Certifying the spin gap of a 10-site piece of the triangular lattice in the attractive Hubbard model

The sites, with one orbital each, lie on a triangular grid:

               1
 2   3   4   5   6
   7   8   9
    10

The 16 nearest-neighbour bonds are 2–3–4–5–6, 7–8–9, 1–5, 1–6, 2–7, 3–7, 3–8, 4–8, 4–9, 5–9, 7–10 and 8–10. The Hamiltonian is H = −t Σ hᵢⱼ + U Σ nᵢ↑nᵢ↓, where hᵢⱼ = Σσ (c†ᵢσ cⱼσ + h.c.) hops along a bond. Here t = −1 and U = −4, so energies are in units of |t|.

For nine electrons in this finite lattice model, E(S) is the lowest energy with total spin S. Which spin lies lowest, and by how much?

Bounds are rounded outwards (lower ones down, upper ones up). Gaps and percentages come from the rounded numbers.

The one-electron levels are −2.0338, −1.8357, −1.4267, −1 (twice), −0.4523, 0.6274, 1.1779, 2.3348 and 3.6085, so nine free electrons leave an open shell, with three in the two orbitals at −1. That level is spanned by |1⟩ − |6⟩ and |1⟩ − |4⟩ − |5⟩ + |8⟩ + |9⟩ − |10⟩. The table has the first four of the five possible spins.

S | multiplets | free electrons | E(S) ≤ (Lanczos vector)
1/2 | 27,720 | −13.59 | −24.302
3/2 | 19,800 | −13.04 | −21.807
5/2 | 4,950 | −10.99 | −17.461
7/2 | 440 | −7.98 | −11.407

The trial states suggest Δ = E(3/2) − E(1/2) ≈ 2.495, but a positive lower bound on Δ needs a lower bound on E(3/2) above −24.302. We minimize ⟨H⟩ over moments for which ⟨A†B⟩ is a positive semidefinite matrix, and verify the dual solution in interval arithmetic. The sector enters as ⟨A†Z⟩ = 0 for Z = Σnᵢ − 9 and the total Sᶻ − S and S⁺, which annihilate a multiplet's top state. Moments are averaged over the symmetry (1↔6). Rung 0 draws A and B from 1, cᵢσ, nᵢ, nᵢ↑nᵢ↓, cᵢ↑cᵢ↓ and the spins Sᵢ, and each later rung adds a family, all together with adjoints, spin-rotated images and i ↔ j.

rung | added | moments | seconds | E(1/2) ≥ | E(3/2) ≥ | Δ ≥ | Δ ≤
0 | – | 505 and 505 | 0.3 | −29.593 | −25.045 | −0.743 | 7.786
1 | nᵢ↓cᵢ↑ on the 10 sites | 725 and 725 | 0.5 | −25.747 | −22.711 | 1.591 | 3.940
2 | c†ⱼ↓cᵢ↑cᵢ↓ on the 16 bonds | 2194 and 2194 | 11 | −25.461 | −22.467 | 1.835 | 3.654
3 | c†ᵢσ cⱼσ′ and cᵢσ cⱼσ′ on the 16 bonds | 4133 and 4133 | 51 | −24.997 | −22.221 | 2.081 | 3.190

Rung 1 is the first to prove Δ > 0, and the last bracket is 44% as wide as the expected gap. For the other spins, rung 0 without the condition on S⁺ gives E(S) ≥ −18.991 for all S ≥ 5/2. So the ground state is a doublet, and these bounds put every other spin at least 2.081 higher. The differences of each rung's two lower bounds, 3.036, 2.994 and 2.776 from rung 1 on, are only estimates. At rung 2, a rotation-invariant mixture with only ⟨S²⟩ ≥ 15/4 has 1121 moments and gives E(3/2) ≥ −26.073, a loss of 3.606. Keeping Sᶻ = 3/2 but dropping the condition on S⁺ gives −22.467, with no loss at these digits.

Some uncertified moments at rung 3, beside the symmetry-averaged trial states', are:

moment | S = 1/2, optimum | S = 1/2, trial | S = 3/2, optimum | S = 3/2, trial
⟨Sᶻ₁⟩ | 0.029 | 0.028 | 0.211 | 0.234
⟨Sᶻ₂⟩ | 0.047 | 0.034 | 0.126 | 0.128
⟨Sᶻ₃⟩ | 0.068 | 0.052 | 0.133 | 0.126
⟨Sᶻ₄⟩ | 0.062 | 0.070 | 0.150 | 0.154
⟨Sᶻ₅⟩ | 0.058 | 0.079 | 0.133 | 0.123
⟨Sᶻ₇⟩ | 0.046 | 0.029 | 0.118 | 0.087
⟨Sᶻ₈⟩ | 0.062 | 0.067 | 0.139 | 0.139
⟨Sᶻ₉⟩ | 0.056 | 0.065 | 0.164 | 0.174
⟨h₁₅⟩ | −0.727 | −0.744 | −0.736 | −0.798
⟨h₁₆⟩ | −0.711 | −1.102 | −0.821 | −0.680
⟨h₂₃⟩ | −0.668 | −0.472 | −0.820 | −0.864
⟨h₂₇⟩ | −0.852 | −0.849 | −0.857 | −0.862
⟨h₃₄⟩ | −0.898 | −0.949 | −0.847 | −0.851
⟨h₃₇⟩ | −0.632 | −0.599 | −0.625 | −0.671
⟨h₃₈⟩ | −0.649 | −0.752 | −0.574 | −0.579
⟨h₄₅⟩ | −0.706 | −0.776 | −0.797 | −0.807
electrons per orbital at −2.0338 | 1.880 | 1.871 | 1.900 | 1.903
electrons per orbital at −1.8357 | 1.834 | 1.812 | 1.867 | 1.899
electrons per orbital at −1.4267 | 1.687 | 1.732 | 1.657 | 1.720
electrons per orbital at −1.0000 | 1.245 | 1.348 | 1.142 | 1.059
electrons per orbital at −0.4523 | 0.633 | 0.389 | 0.869 | 1.007

For other values of U the first rungs give these lower bounds on Δ.

U | E(1/2) ≤ | E(3/2) ≤ | difference | rung 1 | rung 2
−8 | −38.145 | −32.533 | 5.612 | 4.088 | 4.506
−2 | −18.406 | −17.069 | 1.337 | 0.958 | 1.068
1 | −11.755 | −11.362 | 0.393 | 0.249 | 0.283
2 | −10.220 | −9.918 | 0.302 | −0.231 | −0.127
4 | −7.954 | −7.778 | 0.176 | −1.236 | −1.063
8 | −5.858 | −5.754 | 0.104 | −2.122 | −1.969
16 | −4.564 | −4.509 | 0.055 | −2.510 | −2.405